Casimir bounds for a Heisenberg magnet on a trigonal bipyramid

Site i has spin sᵢ and spin vector Sᵢ (ħ = 1). Enclose the lowest eigenvalue E₀ of
  (a) H = 3S₁·S₂ + 3S₁·S₃ + S₁·S₄ + S₁·S₅ + 3S₂·S₃ + S₂·S₄ + S₂·S₅ + S₃·S₄ + S₃·S₅, with all spins 1/2
  (b) H = S₁·S₂ + S₁·S₃ + S₁·S₄ + S₁·S₅ + S₂·S₃ + S₂·S₄ + S₂·S₅ + S₃·S₄ + S₃·S₅, with all spins 1/2
  (c) H = S₁·S₂ + S₁·S₃ + S₁·S₄ + S₁·S₅ + S₂·S₃ + S₂·S₄ + S₂·S₅ + S₃·S₄ + S₃·S₅, with spin 1/2 on sites 1, 2 and 3; 5/2 on sites 4 and 5

(a) Giving each term its own lowest eigenvalue, E₀ ≥ −45/4. Larger blocks can do better, and the addition of angular momenta solves some of them.

If the spins of two groups of sites add up to p ≥ q, the scalar product of their spin vectors is at least −q(p + 1). Allowing stars (a site with some of its neighbours), write H as the sum of the left sides in
  (1/2)S₁·(S₂ + S₃) ≥ −(1/2)·(1/2)·2 = −1/2
  S₁·(S₂ + S₃ + S₄ + S₅) ≥ −(1/2)·3 = −3/2
  (1/2)S₂·(S₁ + S₃) ≥ −1/2
  S₂·(S₁ + S₃ + S₄ + S₅) ≥ −3/2
  (1/2)S₃·(S₁ + S₂) ≥ −1/2
  S₃·(S₁ + S₂ + S₄ + S₅) ≥ −3/2
The shared terms add up: 1/2 + 1 + 1/2 + 1 = 3 for S₁·S₂, S₁·S₃, S₂·S₃. So E₀ ≥ −6.

Over all pairs of a group with total spin S, Σ Sᵢ·Sⱼ = [S(S+1) − Σ sᵢ(sᵢ+1)]/2. Allowing fully connected groups, write H as the sum of the left sides in
  S₁·S₂ + S₁·S₃ + S₂·S₃ ≥ (3/4 − 3·(3/4))/2 = −3/4
  S₁·S₂ + S₁·S₃ + S₁·S₄ + S₂·S₃ + S₂·S₄ + S₃·S₄ ≥ (0 − 4·(3/4))/2 = −3/2
  S₁·S₂ + S₁·S₃ + S₁·S₅ + S₂·S₃ + S₂·S₅ + S₃·S₅ ≥ −3/2
Here 1 + 1 + 1 = 3 for S₁·S₂, S₁·S₃, S₂·S₃. So E₀ ≥ −15/4 = −3.75. Allowing bipartite blocks (two groups with every bond between them) gains nothing.

For an upper bound, take the state with
  S₄ + S₅ (spin 1) and S₁ coupled to spin 1/2 up, with scalar product −1 and ⟨S₁ᶻ⟩ = −1/6, ⟨S₄ᶻ⟩ = ⟨S₅ᶻ⟩ = 1/3
  the singlet S₂·S₃ = −3/4
In a group of sites at its largest spin p, Sᵢ acts as sᵢ/p times the group's spin, and an inner bond gives sᵢsⱼ. The moments follow from a rule: if spins p and q are coupled to total spin S with Sᶻ = S, the first has the mean z component [S(S+1) + p(p+1) − q(q+1)]/(2S + 2). A bond between separate factors of the state gives ⟨Sᵢᶻ⟩⟨Sⱼᶻ⟩. This gives ⟨H⟩ = −1/2 − 1/2 + 3·(−3/4) = −13/4 = −3.25.

Hence −3.75 ≤ E₀ ≤ −3.25, a gap of 15% of the trial energy's depth below the spectrum's mean (at 0). Numerically (uncertified) E₀ ≈ −3.2500, so the lower bound has all of the slack.

(b) Term by term, E₀ ≥ −27/4.

Allowing stars, write H as the sum of the left sides in
  (1/2)S₁·(S₂ + S₃ + S₄ + S₅) ≥ −(1/2)·(1/2)·3 = −3/4
  (1/2)S₂·(S₁ + S₃ + S₄ + S₅) ≥ −3/4
  (1/2)S₃·(S₁ + S₂ + S₄ + S₅) ≥ −3/4
  (1/2)S₄·(S₁ + S₂ + S₃) ≥ −(1/2)·(1/2)·(5/2) = −5/8
  (1/2)S₅·(S₁ + S₂ + S₃) ≥ −5/8
Here 1/2 + 1/2 = 1 for S₁·S₂, S₁·S₃, S₁·S₄, S₁·S₅, S₂·S₃, S₂·S₄, S₂·S₅, S₃·S₄, S₃·S₅. So E₀ ≥ −7/2 = −3.5.

Allowing fully connected groups, write H as the sum of the left sides in
  (1/2)[S₁·S₂ + S₁·S₄ + S₂·S₄] ≥ (1/2)(3/4 − 3·(3/4))/2 = −3/8
  (1/2)[S₁·S₂ + S₁·S₅ + S₂·S₅] ≥ −3/8
  (1/2)[S₁·S₃ + S₁·S₄ + S₃·S₄] ≥ −3/8
  (1/2)[S₁·S₃ + S₁·S₅ + S₃·S₅] ≥ −3/8
  (1/2)[S₂·S₃ + S₂·S₄ + S₃·S₄] ≥ −3/8
  (1/2)[S₂·S₃ + S₂·S₅ + S₃·S₅] ≥ −3/8
Here 1/2 + 1/2 = 1 for S₁·S₂, S₁·S₄, S₂·S₄, S₁·S₅, S₂·S₅, S₁·S₃, S₃·S₄, S₃·S₅, S₂·S₃. So E₀ ≥ −9/4 = −2.25. Allowing bipartite blocks gains nothing.

For an upper bound, take the state with
  S₄ + S₅ (spin 1) and S₂ coupled to spin 1/2 up, with scalar product −1 and ⟨S₂ᶻ⟩ = −1/6, ⟨S₄ᶻ⟩ = ⟨S₅ᶻ⟩ = 1/3
  the singlet S₁·S₃ = −3/4
This gives ⟨H⟩ = −3/4 − 1/2 − 1/2 = −7/4 = −1.75.

Hence −2.25 ≤ E₀ ≤ −1.75, a gap of 29% of the trial energy's depth below the spectrum's mean (at 0). Numerically E₀ ≈ −1.7500, so the lower bound has all of the slack.

(c) Term by term, E₀ ≥ −51/4.

Allowing stars, write H as the sum of the left sides in
  (1/2)S₁·(S₄ + S₅) ≥ −(1/2)·(1/2)·6 = −3/2
  (1/2)S₁·(S₂ + S₃ + S₄ + S₅) ≥ −(1/2)·(1/2)·7 = −7/4
  (1/2)S₂·(S₄ + S₅) ≥ −3/2
  (1/2)S₂·(S₁ + S₃ + S₄ + S₅) ≥ −7/4
  (1/2)S₃·(S₄ + S₅) ≥ −3/2
  (1/2)S₃·(S₁ + S₂ + S₄ + S₅) ≥ −7/4
Here 1/2 + 1/2 = 1 for S₁·S₄, S₁·S₅, S₁·S₂, S₁·S₃, S₂·S₄, S₂·S₅, S₂·S₃, S₃·S₄, S₃·S₅. So E₀ ≥ −39/4 = −9.75.

Allowing fully connected groups, write H as the sum of the left sides in
  (1/2)S₁·(S₄ + S₅) ≥ −3/2
  (1/2)S₂·(S₄ + S₅) ≥ −3/2
  (1/2)S₃·(S₄ + S₅) ≥ −3/2
  (1/2)[S₁·S₂ + S₁·S₃ + S₁·S₄ + S₂·S₃ + S₂·S₄ + S₃·S₄] ≥ (1/2)(2 − 3·(3/4) − 35/4)/2 = −9/4
  (1/2)[S₁·S₂ + S₁·S₃ + S₁·S₅ + S₂·S₃ + S₂·S₅ + S₃·S₅] ≥ −9/4
Here 1/2 + 1/2 = 1 for S₁·S₄, S₁·S₅, S₂·S₄, S₂·S₅, S₃·S₄, S₃·S₅, S₁·S₂, S₁·S₃, S₂·S₃. So E₀ ≥ −9. Allowing bipartite blocks gains nothing.

For an upper bound, take the state with
  S₄ + S₅ (spin 5) and S₁ + S₂ + S₃ (spin 3/2) coupled to spin 7/2 up, with scalar product −9 and ⟨S₁ᶻ⟩ = ⟨S₂ᶻ⟩ = ⟨S₃ᶻ⟩ = −7/18, ⟨S₄ᶻ⟩ = ⟨S₅ᶻ⟩ = 7/3
This gives ⟨H⟩ = 1/4 + 1/4 − 3/2 − 3/2 + 1/4 − 3/2 − 3/2 − 3/2 − 3/2 = −33/4 = −8.25.

Hence −9 ≤ E₀ ≤ −8.25, a gap of 9.1% of the trial energy's depth below the spectrum's mean (at 0). Numerically E₀ ≈ −8.2500, so the lower bound has all of the slack.